The lowest band of a two-dimensional electron in a reversing magnetic field

H = −∂²/∂x² + (−i∂/∂y − A(x))² acts in the continuum plane. The field B = A′ is 1 for x < 0, −1 for 0 < x < 1, −0.5 for 1 < x < 2.5 and 1 for x > 2.5, and A(0) = 0. Enclose E, the bottom of the spectrum.

Bounds are rounded outwards (lower ones down, upper ones up), and the least values of G and the parabolas' minima are rounded down. Gaps come from the printed numbers.

Here A = x, −x, −½x − 0.5 and x − 4.25 in turn. For ψ = e^(iky)f(x), the potential for f is (A − k)², with lowest level E(k). The commutator of the two velocities gives H ≥ B ≥ −1. Keeping some kinetic energy, H ≥ −0.9375∂²/∂x² + 0.25B, a potential with steps 0.25, −0.25, −0.125 and 0.25 whose spectrum starts above 0.089.

From above, take f = 15 + 2x − x² on −3 < x < 5, and 0 elsewhere.
x | ∫f² | ∫f′² | ∫Af² | ∫A²f²
−3 to 0 | 1503/5 | 84 | −2619/10 | 12069/35
0 to 1 | 3683/15 | 4/3 | −3761/30 | 8849/105
1 to 2.5 | 55923/160 | 9/2 | −606999/1280 | ≈659.377
2.5 to 5 | 18875/96 | 485/6 | −9875/48 | ≈266.962
The best k is ⟨A⟩ ≈ −0.9771, with energy 0.1563 + 1.2409 − 0.9547, so E ≤ 0.443.

At k = −1, for any continuous F, expanding ∫(f′ + Ff)² ≥ 0 bounds E(k) by the least of G = F′ − F² + (A + 1)².
x | F | G | least
below −1 | 0.2 + 0.7x | 1.66 + 1.72x + 0.51x² | 0.209
−1 to −0.5 | −0.02 + 0.48x | 1.4796 + 2.0192x + 0.7696x² | 0.230
−0.5 to 0 | −0.24 + 0.04x | 0.9824 + 2.0192x + 0.9984x² | 0.222
0 to 0.5 | −0.24 + 0.04x | 0.9824 − 1.9808x + 0.9984x² | 0.241
0.5 to 1 | −0.34 + 0.24x | 1.1244 − 1.8368x + 0.9424x² | 0.229
1 to 1.5 | −0.34 + 0.24x | 0.3744 − 0.3368x + 0.1924x² | 0.230
1.5 to 2 | −0.22 + 0.16x | 0.3616 − 0.4296x + 0.2244x² | 0.222
2 to 2.5 | 0.18 − 0.04x | 0.1776 − 0.4856x + 0.2484x² | 0.200
2.5 to 3 | −0.42 + 0.2x | 10.5861 − 6.332x + 0.96x² | 0.230
3 to 3.5 | −0.66 + 0.28x | 10.4069 − 6.1304x + 0.9216x² | 0.212
above 3.5 | −2.83 + 0.9x | 3.4536 − 1.406x + 0.19x² | 0.852
So E(−1) ≥ 0.200, against an uncertified estimate of 0.401.

Outside −4.25 ≤ k ≤ 2.5, |A − k| ≥ 2.5 for 0 ≤ x ≤ 2.5. Any zero of A − k then has 2.5 magnetic lengths of uniform field on each side. Cut out with Neumann ends, that oscillator starts above 0.98|B|, and the potential is higher everywhere else, so E(k) ≥ 0.98. In between, E(k) − k² is a minimum of functions linear in k, so it's concave and lies above its chords. Fine step potentials bound E(k) at each node:
k | E(k) ≥ | parabola below E back to the last node (rounded) | its minimum
−4.25 | 0.999 | – | –
−3.4 | 0.999 | k² + 7.6500k + 15.4490 | 0.818 at −3.83
−2.5 | 0.999 | k² + 5.9000k + 9.4990 | 0.796 at −2.95
−1.6 | 0.582 | k² + 3.6367k + 3.8407 | 0.534 at −1.82
−1.2 | 0.415 | k² + 2.3825k + 1.8340 | 0.415 at −1.2
−1.1 | 0.403 | k² + 2.1800k + 1.5910 | 0.403 at −1.1
−1 | 0.401 | k² + 2.0800k + 1.4810 | 0.399 at −1.04
−0.8 | 0.424 | k² + 1.9150k + 1.3160 | 0.399 at −0.96
−0.3 | 0.648 | k² + 1.5480k + 1.0224 | 0.423 at −0.77
0.7 | 0.999 | k² − 0.0490k + 0.5433 | 0.542 at 0.02
1.6 | 0.999 | k² − 2.3000k + 2.1190 | 0.796 at 1.15
2.5 | 0.999 | k² − 4.1000k + 4.9990 | 0.796 at 2.05
The weakest stretch, −1 to −0.8, gives E ≥ 0.399.

Finite elements at k = −1.03 give E ≤ 0.401063. Adding nodes where the bound is weakest, with each E(k) bounded to five places:
nodes | weakest k | lower | gap/max abs(B) | seconds
2 | −0.88 | −11 | 11 | 0.9
4 | −2.53 | −2.0 | 2.4 | 1
7 | 1.60 | 0.18 | 0.22 | 2
11 | −1.17 | 0.3983 | 0.0028 | 3
16 | −1.03 | 0.40096 | 1.0e-4 | 5
17 | −1.03 | 0.401003 | 6.0e-5 | 5
With 17 nodes, the parabolas stay above the unrounded upper bound outside [−1.05, −1], so any minimizing k lies there.

At k = −1.03, ⟨x⟩ ≈ 1.37, ⟨(A − k)²⟩ ≈ 0.250 and E″ ≈ 0.92, and the regions hold 0.16768, 0.20938, 0.40446 and 0.21848 of the state (uncertified). The band dips at least 0.598 below the bulk Landau level 1.